The low levels of HeH₄⁵⁺ as an evenly spaced chain

Nuclei 1–5, of charges 1, 1, 1, 1, 2, are fixed on the z axis at 0, 0.5, 1, 1.5 and 2. An electron in ℝ³, at distances r₁, …, r₅ from them, has H = −½Δ − 1/r₁ − 1/r₂ − 1/r₃ − 1/r₄ − 2/r₅ in atomic units. Which levels lie below −2.205, and in what order?

Bounds are rounded outwards (lower ones down, upper ones up). Gaps come from the printed bounds.

The point group is C∞v, and no two sites are equivalent. Sectors with axial angular momentum 0, 1, 2 are σ, π, δ; π is 2-fold. The second level of σ is called 2σ. One s orbital on each of the 5 sites spans 5×σ, and the 15 p orbitals span 5×σ and 5×π.

The table gives the distances Rᵢⱼ and, from their unrounded values, the potential of the other charges Zⱼ and ⟨H⟩ (rounded up) in each nucleus's own 1s orbital.
site | to 1 | to 2 | to 3 | to 4 | to 5 | Σ Zⱼ/Rᵢⱼ | 1s energy
1 | 0 | 0.5 | 1 | 1.5 | 2 | 4.67 | −3.65
2 | 0.5 | 0 | 0.5 | 1 | 1.5 | 6.33 | −4.18
3 | 1 | 0.5 | 0 | 0.5 | 1 | 7.00 | −4.48
4 | 1.5 | 1 | 0.5 | 0 | 0.5 | 7.67 | −4.50
5 | 2 | 1.5 | 1 | 0.5 | 0 | 4.17 | −5.56

By Birman–Schwinger, the levels below −(2.1)²/2 are as many as the eigenvalues above 2.1 of Σ ZᵢPᵢₙ/n, where Zᵢ is site i's charge and Pᵢₙ projects on its shell n of Sturmians (hydrogen orbitals with exponent 2.1) in the inner product of −½Δ + 2.205. Past shell N, replacing 1/n by 0 can only lower that count, and by 1/(N+1) only raise it. The larger count is finite once 6/(N+1) < 2.1, from N = 2 on. Interval arithmetic gives these numbers of levels in each sector, and of states in all:
N | σ | π | others | states | time
2 | 2–8 | 0–2 | 0 | 2–12 | 10 ms
3 | 2–5 | 1 | 0 | 4–7 | 20 ms
4 | 3–4 | 1 | 0 | 5–6 | 20 ms
6 | 4 | 1 | 0 | 6 | 30 ms
Once angular momentum 3 has no level, the centrifugal term empties all higher ones. So exactly 6 states, not counting spin, lie below −2.205.

Moving the exponent from 2.1 until a count changes encloses each level E.
level | N=4 (90 ms) | N=8 (0.2 s) | N=20 (2.9 s) | functions | last gap/(−E)
1σ | [−6.58, −6.29] | [−6.509, −6.474] | [−6.4983, −6.4956] | 1050 | 0.04%
2σ | [−4.94, −4.50] | [−4.834, −4.783] | [−4.8189, −4.8150] | 1050 | 0.08%
3σ | [−3.09, −2.61] | [−2.953, −2.905] | [−2.9389, −2.9360] | 1050 | 0.1%
4σ | [−2.47, −2.10] | [−2.359, −2.310] | [−2.3431, −2.3397] | 1050 | 0.1%
1π | [−3.095, −2.994] | [−3.0767, −3.0708] | [−3.07546, −3.07532] | 950 | 0.005%
Of 4 pairs of levels in different sectors, these columns order 3, 4 and 4. N = 20 proves 1σ < 2σ < 1π < 3σ < 4σ.

The first excitation, to 2σ, costs between 1.67 and 1.69.

With all lengths times 2, N = 20 gives 1σ in [−4.312, −4.300], 2σ in [−3.5745, −3.5682], 1π in [−2.25870, −2.25839], 3σ in [−2.7930, −2.7854] and 4σ in [−1.9429, −1.9369]. So on the way 1π crosses 3σ.